Using the spin of an open shell in a 2-RDM bound: 7 electrons in 6 orbitals of the radical anion of vinyl acetate with its C1–C2 bond stretched to 1.85 Å

C₄H₆O₂⁻, the radical anion of vinyl acetate (SMILES C=COC(C)=O, with its heavy atoms numbered from the left), with its C1–C2 bond stretched from 1.37 to 1.85 Å. Bond lengths in Å: C4–O6 1.27. We keep 7 electrons in 6 localized ROHF/6-31G* orbitals of the doublet, and freeze the other 40. Filled in the mean field: 1 = σ(C1–C2), 2 = π(C4–O6), 3 = π(C1–C2). Half filled: 4 = π*(C1–C2). Empty: 5 = π*(C4–O6), 6 = σ*(C1–C2).

H = Σ h_pq E_pq + ½ Σ (pq|rs)(E_pq E_rs − δ_qr E_ps), where E_pq = a_p†a_q + b_p†b_q, and a and b annihilate up and down electrons. Our bounds are for this finite model, defined by these rounded integrals, with h_pq = h_qp, (pq|rs) = (qp|rs) = (rs|pq) and all others zero. Repulsion integrals under 3 were replaced by their mean field. All energies are in millihartree.
h11 = −2403, h22 = −1722, h33 = −1794, h44 = −1760, h55 = −1312, h66 = −1856, h16 = 39, h23 = 5, h24 = 1, h25 = 61, h34 = 97, h35 = −34, h45 = 83, h56 = −2
(11|11) = 596, (11|22) = 152, (11|33) = 407, (11|44) = 406, (11|55) = 192, (11|66) = 559, (22|22) = 613, (22|33) = 130, (22|44) = 197, (22|55) = 458, (22|66) = 148, (33|33) = 432, (33|44) = 326, (33|55) = 157, (33|66) = 437, (44|44) = 418, (44|55) = 241, (44|66) = 397, (55|55) = 500, (55|66) = 185, (66|66) = 590
(13|13) = 38, (14|14) = 26, (16|16) = 150, (24|24) = 9, (25|25) = 117, (34|34) = 87, (35|35) = 5, (36|36) = 23, (45|45) = 37, (46|46) = 24
(11|16) = −36, (11|24) = 8, (11|25) = 9, (11|34) = −23, (11|35) = 20, (11|45) = −64, (22|16) = −23, (22|24) = −34, (22|25) = −104, (22|34) = −34, (22|35) = −13, (22|45) = 70, (33|16) = 57, (33|23) = 4, (33|24) = 7, (33|25) = 7, (33|34) = 64, (33|35) = 3, (33|45) = −43, (44|16) = −69, (44|24) = 8, (44|25) = 13, (44|34) = −63, (44|35) = 22, (44|45) = −57, (55|16) = −34, (55|23) = −7, (55|24) = 5, (55|25) = 30, (55|34) = −45, (55|35) = −12, (55|45) = 63, (66|16) = 19, (66|23) = 3, (66|24) = 8, (66|25) = 8, (66|34) = 15, (66|35) = 13, (66|45) = −61
(13|14) = −15, (13|15) = 6, (13|36) = 12, (13|46) = 25, (13|56) = −6, (14|15) = −7, (14|36) = 14, (14|46) = −18, (14|56) = 6, (15|36) = −3, (15|46) = 6, (16|23) = 3, (16|34) = 85, (16|35) = −16, (16|45) = 18, (23|25) = −6, (23|34) = 3, (24|25) = 32, (25|34) = −3, (25|35) = −3, (25|45) = 3, (34|35) = −15, (34|45) = 13, (35|45) = −12, (46|56) = −6

How cheaply can we narrow the window on the energy E of the lowest doublet, and how much comes from its spin alone? The variational 2-RDM (two-electron reduced density matrix) lower bound, or bootstrap, is a semidefinite program. Its unknowns are the one- and two-body moments (expectation values), and it minimizes ⟨H⟩ under conditions that the true state meets. The moments that it finds, the minimizer, need not be those of any state. They can be taken real, and averaged over spin rotations. For an open shell, averaging over rotations makes the program smaller but the bound weaker. We start with the sum rules ⟨N⟩ = 7, ⟨E_pq N⟩ = 7⟨E_pq⟩ and ⟨S²⟩ = ¾, and with ⟨O†O⟩ ≥ 0 for every O that removes two electrons (the P condition), adds two (Q) or moves one (G). Our plan from the start is to take the state with Sz = S in place of the average over rotations. In the first step we compare that with some cheap conditions, and then we set a target for the gap. At each later step we try further conditions, going on to larger ones, up to a limit, if none gains much. We shortlist them by their results, and from that list keep the cheapest that meets the target, or else the cheapest that gains at least half as much as the best.

For orbital 1, say, α1 = a1†a1, β1 = b1†b1, α1′ = 1 − α1, n1 = E11, m1 = 2 − n1, S1 is its spin, and s1 and d1 project on single and double occupation. A configuration lists the number of electrons in each orbital. The upper bound comes from a trial state, here the lowest doublet eigenvector, at −7593.394. Its main configurations, with their weights rounded down, are 222100 92.3%, 221200 1.8%, 121201 1.8%, 202120 1.3%, 022102 1.1%, 122101 0.23%. Numbers are computed in floating point unless they are called proved. Proved bounds are rounded outwards. Unproved energies and gains can be off by 1 in their last digit, as we round them so that they add up. Working uses the printed numbers, an expectation value given without working uses the unrounded moments, and a 0 may be a small number rounded.

Step 1. P, Q and G give −7600.516, which leaves a gap of 7.122. We show a few of the moments, rounded, in units of 10⁻⁴. We mostly pick ones that differ a lot from the trial state's, or that a test below depends on.
moment | meaning | trial state | minimizer
d6 | σ*(C1–C2) doubly occupied | 130 | 198
n5n6 | electrons in π*(C4–O6) times electrons in σ*(C1–C2) | 30 | 298
S1·S4 | spin correlation of σ(C1–C2) and π*(C1–C2) | 5 | 87
S1·S6 | spin correlation of σ(C1–C2) and σ*(C1–C2) | −144 | −159
S3·S6 | spin correlation of π(C1–C2) and σ*(C1–C2) | 34 | 66
E61 | an electron from σ(C1–C2) to σ*(C1–C2) | 691 | 733
E41E63 | electrons from σ(C1–C2) to π*(C1–C2) and from π(C1–C2) to σ*(C1–C2) | 532 | 286
Against the trial state, the minimizer changes the terms of H that move no electrons by +13.02. Among the others, it saves most on moving two electrons from σ(C1–C2) and π(C1–C2) to π*(C1–C2) and σ*(C1–C2) (−4.73), then an electron from σ(C1–C2) to σ*(C1–C2) (−2.79), then an electron from π*(C1–C2) to π*(C4–O6) (−2.25).

To find the numbered tests, we scan thousands of simple inequalities and equations at the minimizer, and pick a few that it breaks, favouring short ones with a large estimated gain.

(1) X = α1′ + β6 − α6 takes integer values, so X(X − 1) ≥ 0.
⟨½X(X − 1)⟩ = ⟨α6 − α1′α6 + α1′β6 − α6β6⟩ = 289 − 271 + 165 − 198 = −15, which is impossible. The trial state gives 16.6.

(2) The spin of π(C1–C2) can couple to σ*(C1–C2) only while that holds one electron, and S3·S6 is −¾ in a singlet and ¼ in a triplet. So S3·S6 ≤ ¼ s6.
⟨¼ s6 − S3·S6⟩ = ¼(182) − 66 = −20.5, which is impossible. The trial state gives 22. Mixing in 20.5/42.5 ≈ 48% of the trial state would repair it, so alone it can close at most that much of the gap.

(3) W = S1·S6 − S3·S6 vanishes unless σ*(C1–C2) has an unpaired electron. If only orbital 1 has one too, W ≥ −¾, and if only 3 has, W ≥ −¼. If both have, W is 0 in the quartet and ±½√3 in the doublets. So, rounding down, W ≥ −⅞ s6.
⟨⅞ s6 + S1·S6 − S3·S6⟩ = ⅞(182) + (−159) − 66 ≈ −66, which is impossible. The trial state gives 18.8.

Erdahl's T1 condition is ⟨O†O + OO†⟩ ≥ 0 for any sum O of products of three annihilators. The three-body terms cancel. T2 is like T1, but for products of a creator followed by two annihilators. Braces limit O to some orbitals. Three sets in braces give the orbitals for each of O's three factors. Doublet or quartet limits O to that spin. We can ask that a few orbitals have a positive reduced density matrix, with only the electron numbers and spins that the other orbitals can complete. Its higher moments are new unknowns, shared with any other condition on those orbitals.
A condition's cost is its number of Lagrange multipliers: one for an equation or inequality, and r(r + 1)/2 for each spin block with r rows, which makes 2034 for P, Q and G. Its least eigenvalue is that of its matrix at the current minimizer, in the moments' units, with a row for each distinct product of operators. Its gain is the rise in the bound when we add it and solve again. A density matrix has a row for each allowed state. Higher moments are chosen to make the least eigenvalue as large as possible, even where kept conditions share them.
Instead of averaging over rotations, we can take the member |ψ⟩ of the multiplet with Sz = S. Its up and down moments are then separate unknowns, the sum rules say that N↑ − 4, N↓ − 3 and S₊ = Σ a_p†b_p annihilate it, and each block has one change in Sz instead of one spin.
To search for good orbitals for a type of condition, we estimate the gains of many choices, solve with up to three of the most promising, and list the best. Other candidates may just take the orbitals of a numbered test. In all we solve with 16 conditions, and list 8.
condition | cost | least eigenvalue | gain
(2) alone | 1 | – | 0.097
(1) for every choice of orbitals | 30 | – | 0.083
density matrix of {1,3,6} | 104 | −3.8 | 0.943
(3) for every choice of orbitals | 120 | – | 0.300
T1 on {1,3,4,6} | 220 | −63 | 1.582
quartet T2 on {1,3,4,6} | 300 | −67 | 1.296
T2 on {3,4,6}†{1,6}{1,3,4} | 681 | −81 | 1.430
P, Q and G for Sz = S | 5772 | – | 4.488
Taking Sz = S gains most in this table, but we put a low cap on the others' cost. Adding all of T1 instead would gain 4.524 at a cost of 2695. As planned, we take Sz = S from now on, and the gap falls to 2.634. We set a target of 0.2.

Step 2. The unit is now 10⁻⁵.
moment | meaning | trial state | minimizer
n5n6 | electrons in π*(C4–O6) times electrons in σ*(C1–C2) | 297 | 2053
α3 − β3 | spin density of π(C1–C2) | 3872 | 4723
α4 − β4 | spin density of π*(C1–C2) | 95295 | 93878
E54n5 | an electron from π*(C1–C2) to π*(C4–O6), times electrons in π*(C4–O6) | 268 | −89
E61E43 | electrons from σ(C1–C2) to σ*(C1–C2) and from π(C1–C2) to π*(C1–C2) | −18454 | −19615

The negative eigenvalues of the whole T1 matrix, over spin orbitals, add up to −8551 in those units, with most weight on products of the orbitals 136 (11%), 245 (10%), 146 (6%) and 346 (6%). Those of T2 add up to −39973, led by 6†16 (4%), 4†16 (3%), 5†16 (3%) and 6†46 (2%).

(4) X = α1′ + β4 + β5 − β2′ − α6 takes integer values, so X(X − 1) ≥ 0.
⟨½X(X − 1)⟩ = ⟨β2′ + α6 − α1′β2′ + α1′β4 + α1′β5 − α1′α6 − β2′β4 − β2′β5 + β2′α6 + β4β5 − β4α6 − β5α6⟩ = 1874 + 3013 − 107 + 1344 + 218 − 2629 − 745 − 1699 + 404 + 544 − 1824 − 580 = −187, which is impossible. The trial state gives 97. So alone it can close at most 187/284 ≈ 66% of the gap.

(5) This tests the amplitude for moving an electron from π*(C1–C2) to π*(C4–O6) with the T2 operators u = a4†b2b5, v = a4†b2b4 and w = a5†b2b5, writing (u,v) for ⟨u†v + vu†⟩.
(u,u) = ⟨β2α4′β5 + β2′α4β5′⟩ = ⟨β5 + β2′α4 − β2′β5 − α4β5⟩ = 1885 + 1550 − 1699 − 1500 = 236
(v,v) = ⟨β2α4′β4 + β2′α4β4′⟩ = ⟨β4 + β2′α4 − β2′β4 − α4β4⟩ = 5292 + 1550 − 745 − 4861 = 1236
(w,w) = ⟨β2α5′β5 + β2′α5β5′⟩ = ⟨β5 + β2′α5 − β2′β5 − α5β5⟩ = 1885 + 1809 − 1699 − 1723 = 272
(u,v) = ⟨b5†b4 − b5†b4β2′ − b5†b4α4⟩ = 540 − 430 − 843 = −733
(u,w) = ⟨a5†a4β2′ − a5†a4β5⟩ = 21 − (−194) = 215
(v,w) = ⟨−a4†b5†b4a5⟩ = −113
For O = 2u + v − w, (O,O) = 4(236) + 1236 + 272 + 4(−733) − 4(215) − 2(−113) = −1114, which is impossible. The trial state gives 418. So alone it can close at most 1114/1532 ≈ 73% of the gap.

(6) In a doublet, the spins of π(C1–C2) and π*(C4–O6) are correlated equally along every axis, since 3 S3z S5z − S3·S5 has spin 2, which can't couple ½ to ½.
⟨3 S3z S5z − S3·S5⟩ = ⟨−½ α3′α5 + ½ β3′α5 + ½ α3′β5 + a3†b5†b3a5 − ½ β3′β5⟩ = −½(563) + ½(638) + ½(160) + (−32) − ½(666) = −247.5, which is impossible.

T2′ extends T2 by letting each of its two squares add its own single annihilators, on any of the same orbitals, to O. Spin-resolved P, Q and G count only the part of O|ψ⟩ whose spin equals its Sz = M ≥ 0. With O′ = [S₊, O] and O″ = [S₊, O′], its squared norm is ⟨O†O⟩ − ⟨O′†O′⟩/(2M + 2) + ⟨O″†O″⟩/(2(2M + 2)(2M + 3)). The quadrupole sum rules say that all two-body operators of spin 2 have zero expectation in a doublet.
We solve with 15 conditions, and list 11.
condition | cost | least eigenvalue | gain
(5) alone | 1 | – | 0.130
(4) alone | 1 | – | 0.028
(5) with any coefficients | 6 | −193 | 0.144
T2 on {4,5} | 116 | −100 | 0.003
quadrupole sum rules | 120 | – | 0.206
T2′ on {4,5} | 216 | −126 | 0.006
density matrix of {2,4,5} | 218 | – | 0.489
T1 on {6}{1,3,4}{1,3,4,6} | 252 | −287 | 0.475
spin-resolved Q | 786 | −114 | 0.047
spin-resolved P | 786 | −128 | 0.040
spin-resolved G | 3294 | −269 | 0.326
We keep the density matrix of {2,4,5}, and the gap falls to 2.145.

Step 3. The unit is now 10⁻⁴.
moment | meaning | trial state | minimizer
m1n6 | holes in σ(C1–C2) times electrons in σ*(C1–C2) | 708 | 796
n5n6 | electrons in π*(C4–O6) times electrons in σ*(C1–C2) | 30 | 154
α3 − β3 | spin density of π(C1–C2) | 387 | 442
α4 − β4 | spin density of π*(C1–C2) | 9530 | 9438
E61² | a pair from σ(C1–C2) to σ*(C1–C2) | −2151 | −2277

The negative eigenvalues of T1 add up to −544, led by 146 (10%), 136 (9%), 346 (8%) and 125 (7%). Those of T2 add up to −2450, led by 6†16 (5%), 1†16 (4%), 3†16 (4%) and 1†36 (3%).

(7) This tests the amplitude for moving two electrons from π(C1–C2) and π*(C1–C2) to σ(C1–C2) and σ*(C1–C2) with the T2 operators u = a3†b1b6, v = a4†b1b6 and w = a6†b4b6.
(u,u) = ⟨β1α3′β6 + β1′α3β6′⟩ = ⟨β1′ − β1′α3′ − β1′β6 + α3′β6⟩ = 247 − 20 − 240 + 20 = 7
(v,v) = ⟨β1α4′β6 + β1′α4β6′⟩ = ⟨β6 + β1′α4 − β1′β6 − α4β6⟩ = 246 + 218 − 240 − 219 = 5
(w,w) = ⟨β4α6′β6 + β4′α6β6′⟩ = ⟨α6 − β4α6 + β4β6 − α6β6⟩ = 297 − 155 + 88 − 152 = 78
(u,v) = ⟨a4†a3β1′ − a4†a3β6⟩ = 13 − 10 = 3
(u,w) = ⟨−a6†b1†b4a3⟩ = 35
(v,w) = ⟨−a6†b1†b4a4⟩ = −17
For O = 2u − v − w, (O,O) = 4(7) + 5 + 78 − 4(3) − 4(35) + 2(−17) = −75, which is impossible. The trial state gives 17.8.

We solve with 14 conditions, and list 11.
condition | cost | least eigenvalue | gain
(7) with any coefficients | 6 | −13 | 0.079
density matrix of {1,2} | 26 | – | 0.000
T2 on {1,2} | 116 | −0.12 | 0.000
quadrupole sum rules | 120 | – | 0.172
T2′ on {1,2} | 216 | −0.15 | 0.000
T1 on {6}{1,3,4}{1,3,4,6} | 252 | −19 | 0.466
T2 on {3,4,6}†{6}{1,4} | 384 | −13 | 0.096
T1 on {1}{1,3,6}{3,4,5,6} | 492 | −21 | 0.591
spin-resolved P | 786 | −2.8 | 0.009
spin-resolved Q | 786 | −11 | 0.061
spin-resolved G | 3294 | −11 | 0.198
We keep T1 on {6}{1,3,4}{1,3,4,6}, and the gap falls to 1.679.

Step 4.
moment | meaning | trial state | minimizer
m2n6 | holes in π(C4–O6) times electrons in σ*(C1–C2) | 16 | 163
n5n6 | electrons in π*(C4–O6) times electrons in σ*(C1–C2) | 30 | 220
α3 − β3 | spin density of π(C1–C2) | 387 | 430
α4 − β4 | spin density of π*(C1–C2) | 9530 | 9459
E61² | a pair from σ(C1–C2) to σ*(C1–C2) | −2151 | −2249
Against the trial state, the minimizer changes the terms of H that move no electrons by +4.29. Among the others, it saves most on moving a pair from σ(C1–C2) to σ*(C1–C2) (−1.46), then two electrons from σ(C1–C2) and π(C1–C2) to π*(C1–C2) and σ*(C1–C2) (−1.19), then an electron from σ(C1–C2) to σ*(C1–C2) (−0.74).

The negative eigenvalues of T1 add up to −453, led by 345 (8%), 146 (8%), 136 (7%) and 125 (7%). Those of T2 add up to −2270, led by 6†16 (4%), 1†16 (3%), 5†16 (3%) and 6†25 (3%).

(8) This tests the amplitude for moving two electrons from σ(C1–C2) and π(C1–C2) to π*(C1–C2) and σ*(C1–C2) with the T2 operators u = a1†b1b3, v = a5†b1b6, w = a1†b3b6 and x = a1†b4b6.
(u,u) = ⟨α1′β1β3 + α1β1′β3′⟩ = ⟨α1′ − α1′β1′ − α1′β3′ + β1′β3′⟩ = 70
(v,v) = ⟨β1α5′β6 + β1′α5β6′⟩ = ⟨β6 + β1′α5 − β1′β6 − α5β6⟩ = 3
(w,w) = ⟨α1′β3β6 + α1β3′β6′⟩ = ⟨β3′ − α1′β3′ + α1′β6 − β3′β6⟩ = 369
(x,x) = ⟨α1′β4β6 + α1β4′β6′⟩ = ⟨1 − α1′ − β4 − β6 + α1′β4 + α1′β6 + β4β6⟩ = 9380
(u,v) = ⟨−a1†b6†b3a5⟩ = −18
(u,w) = ⟨−b6†b1α1′ + b6†b1β3′⟩ = 141
(u,x) = ⟨b4†b6†b3b1⟩ = 825
(v,w) = ⟨−a5†b3†b1a1⟩ = 2
(v,x) = ⟨−a5†b4†b1a1⟩ = −78
(w,x) = ⟨−b4†b3 + b4†b3α1′ + b4†b3β6⟩ = 1379
For O = 17u + 12v − 3w − x, (O,O) = 289(70) + 144(3) + 9(369) + 9380 + 408(−18) − 102(141) − 34(825) − 72(2) − 24(−78) + 6(1379) = −6411, which is impossible. The trial state gives 1395. So alone it can close at most 6411/7806 ≈ 82% of the gap.

We solve with 27 conditions, and list 12. From a long list like this one we also drop some at random, but never the best of all.
condition | cost | least eigenvalue | gain
(8) alone | 1 | – | 0.018
(8) with any coefficients | 10 | −14 | 0.028
quadrupole sum rules | 120 | – | 0.073
density matrix of {1,3,6} | 218 | – | 0.198
T1 on {6}{3,4,6}{1,3,5,6} | 450 | −6.3 | 0.087
T1 on {1,3,4,6} | 620 | −10 | 0.163
spin-resolved P | 786 | −4.1 | 0.005
spin-resolved Q | 786 | −5.3 | 0.040
T2′ on {1,3,6} | 1896 | −6.3 | 0.018
T1 on {1,3,4,5,6} | 2660 | −30 | 0.753
spin-resolved G | 3294 | −8.0 | 0.140
T2 on {1,3,4,5,6}†{1,6}{1,3,6} | 3320 | −21 | 0.247
We keep T1 on {1,3,4,5,6}, and the gap falls to 0.926.

Step 5.
moment | meaning | trial state | minimizer
m2n6 | holes in π(C4–O6) times electrons in σ*(C1–C2) | 16 | 98
n5n6 | electrons in π*(C4–O6) times electrons in σ*(C1–C2) | 30 | 118
α3 − β3 | spin density of π(C1–C2) | 387 | 421
α4 − β4 | spin density of π*(C1–C2) | 9530 | 9481
E61E43 | electrons from σ(C1–C2) to σ*(C1–C2) and from π(C1–C2) to π*(C1–C2) | −1845 | −1916

The negative eigenvalues of T1 add up to −198, led by 256 (15%), 125 (13%), 235 (8%) and 245 (8%). Those of T2 add up to −1004, led by 5†56 (4%), 5†15 (4%), 2†26 (4%) and 6†25 (4%).

(9) In a doublet, the spins of π(C1–C2) and π*(C4–O6) are correlated equally along every axis, since S3·S5 − 3 S3z S5z has spin 2, which can't couple ½ to ½.
⟨S3·S5 − 3 S3z S5z⟩ = ⟨½ α3′α5 − ½ β3′α5 − ½ α3′β5 − a3†b5†b3a5 + ½ β3′β5⟩ = ½(30) − ½(52) − ½(9) − 1 + ½(26) = −3.5, which is impossible.

We solve with 21 conditions, and list 12.
condition | cost | least eigenvalue | gain
quadrupole sum rules | 120 | – | 0.054
T2′ on {2,6} | 216 | −4.7 | 0.000
spin-resolved P | 786 | −1.5 | 0.002
spin-resolved Q | 786 | −2.7 | 0.016
density matrices of {1,2,5}, {2,4,6}, {2,5,6} and {3,5,6} | 872 | – | 0.012
T1 on {2,5}{4,5,6}{1,2,3,4,6} | 3180 | −10 | 0.112
spin-resolved G | 3294 | −5.3 | 0.060
T2 on {1,3,4,5,6}†{1,6}{1,3,6} | 3320 | −3.0 | 0.034
all of T1 | 8610 | −16 | 0.203
T2 on {1,2,3,4,5,6}†{1,5,6}{1,2,5,6} | 17334 | −15 | 0.014
T2 on {1,3,4,6}†{1,3,5,6}{1,3,4,5,6} | 20272 | −10 | 0.341
T2′ on {1,3,4,5,6} | 36960 | −31 | 0.758
We keep T2′ on {1,3,4,5,6}, and the gap falls to 0.168.

That meets the target. All three spin-resolved conditions and the quadrupole sum rules, in place of our additions, would leave 2.076. Leaving out each addition in turn would lose 0.052, 0.000, 0.003 and 0.758. So T1 on {1,3,4,5,6}, the costliest that the target can spare, could now be dropped, which would save 2660 and leave a gap of 0.171. For comparison, P, Q and G for Sz = S would leave 0.750 with all of T1 at a cost of 8610, or 0.066 with all of T2′ at a cost of 109632.

For the conditions that we kept, the Lagrange multipliers write H as a constant plus terms with nonnegative expectation values (a sum-of-squares certificate, too long to print). Rounding them and the trial state, checking in exact arithmetic and rounding the result outwards proves −7593.563 ≤ E ≤ −7593.394.
Evaluating the certificate in the trial state shows where the remaining gap is, rounded so as to add up: 0.001 in P, 0.020 in Q, 0.066 in G, 0.009 in the density matrix of {2,4,5}, 0.005 in T1 on {1,3,4,5,6} and 0.067 in T2′ on {1,3,4,5,6}. The other condition has under 0.001.